One electron on the bare nuclei of C₅H₇NSi (SMILES [SiH3]c1cccnc1)

The 14 nuclei of C₅H₇NSi are fixed by this idealized Z-matrix, in bohr and degrees:
Si1
C2 Si1 3.5
C3 C2 2.65 Si1 122
C4 C3 2.65 C2 120 Si1 180
C5 C4 2.6 C3 118 C2 0
N6 C5 2.55 C4 124 C3 0
C7 N6 2.55 C5 117 C4 0
H8 Si1 2.8 C2 110 C3 −80
H9 Si1 2.8 C2 110 C3 40
H10 Si1 2.8 C2 110 C3 160
H11 C3 2.05 C2 121 Si1 0
H12 C4 2.05 C3 121 C2 180
H13 C5 2.05 C4 121 C3 180
H14 C7 2.05 C2 122 Si1 0
One nonrelativistic electron in ℝ³ has H = −½Δ − Σ Zᵢ/rᵢ in atomic units. We enclose the deepest levels of this ion, C₅H₇NSi⁵⁷⁺.

Bounds are rounded outwards (lower ones down, upper ones up). Percentages come from the printed numbers.

Near a nucleus Z, the other 13 attract by Φ + U₁ + U₂ + …, where the multipole Uₗ has the angular mean square (Mₗrˡ)²/(2l+1), so M₁ is the field. Its 1s level should be near e = −Z²/2 − Φ. Distances are shown rounded, but all sums use them unrounded.
Si1: Φ = 6/3.5 + 6/5.39 + 6/7.85 + 6/8.69 + 7/7.79 + 6/5.37 + 3×1/2.8 + 1/5.69 + 1/9.50 + 1/10.7 + 1/5.68 ≈ 7.918, so e ≈ −105.918. The fields, 0.49 from C2, 0.21 from C7, 0.21 from C3, 0.13 from H8 and 9 more, combine to M₁ = 1.08; M₂ = 0.190 and M₃ = 0.078.

Cutting space into disjoint balls and their exterior, with Neumann conditions, lowers every level. For a nucleus alone in a ball of radius d, the slopes of hydrogen's regular s and p solutions at Zd give floors, in units of Z²: Si (d = 1) has its first two levels above −0.501×196 and −0.127×196; N (d = 0.7) has no level under −0.508×49; C (d = 0.7) has no level under −0.522×36; H (d = 0.6) has no level under −2.557. In N6's ball the others attract by at most Σ Z/(distance − 0.7) ≈ 14/7.09 + 6/3.89 + 6/4.57 + 6/3.85 + 2×6/1.85 + 1/8.52 + 1/8.91 + 1/7.72 + 1/6.62 + 1/5.69 + 1/3.19 + 1/3.16, which rounds up to 14.2. The exterior's potential is harmonic, so it is lowest on some ball's surface. For each ball, here are that attraction, the floors under its first two levels, and the floor under the potential on its surface.
ball | others | first | second | surface
Si1 | 10.2 | −108.4 | −35.1 | −24.2
C2 | 17.5 | −36.3 | – | −26.1
C3 | 15.8 | −34.6 | – | −24.4
C4 | 14.8 | −33.6 | – | −23.4
C5 | 15.0 | −33.8 | – | −23.6
N6 | 14.2 | −39.1 | – | −24.2
C7 | 16.2 | −35.0 | – | −24.8
H14 (the worst H) | 14.7 | −17.3 | – | −16.4
So at most one level lies under ρ = −39.1, set by N6's first level, and the ground energy is at least −108.4, against −1682 for the united atom. The balls tried give no ρ a full hartree above the 1s levels of C and N, so those aren't enclosed.

With that count, Temple's lower bound lies about σ²/(−39.1 − e) under the energy of a trial function with variance σ². A plain 1s has σ² ≈ M₁²/Z² + 9M₂²/2Z⁴ + 45M₃²/Z⁶. The factor 1 + Σ Uₗ(1/(lZ²) + r/((l+1)Z)), over l ≤ L, cancels those multipoles and gains about 9M₁²/4Z⁴ + 15M₂²/2Z⁶ + 525M₃²/8Z⁸.
Si1: σ² ≈ 1.08²/196 + 0.190²/8537 + 0.078²/167323 ≈ 0.0060, and with every remainder bounded it is at most 0.0060, costing 0.0060/66.8 = 9.0×10⁻⁵. Polarizing gains 6.8×10⁻⁵ + 3.6×10⁻⁸ + 2.7×10⁻¹⁰, and leaves σ² ≤ 4.8×10⁻⁶, 7.3×10⁻⁸, 3.4×10⁻⁸ for L = 1, 2, 3.

Temple's and Ritz's bounds take 0.1 s of interval arithmetic. The table has the level's enclosure without polarization, its widths before rounding as L grows, and the best enclosure.
level | near | L=0 | widths at L=1, 2, 3 | best | width/Φ
1 | Si1 | [−105.918009, −105.917919] | 7×10⁻⁸, 1×10⁻⁹, 4×10⁻¹⁰ | [−105.917987837, −105.917987835] | 3×10⁻⁸%

To more digits Si1's e is in [−105.9179196, −105.9179195], so level 1 lies between 6.82×10⁻⁵ and 6.84×10⁻⁵ below it. The balls' −108.4 was 2.3% too low.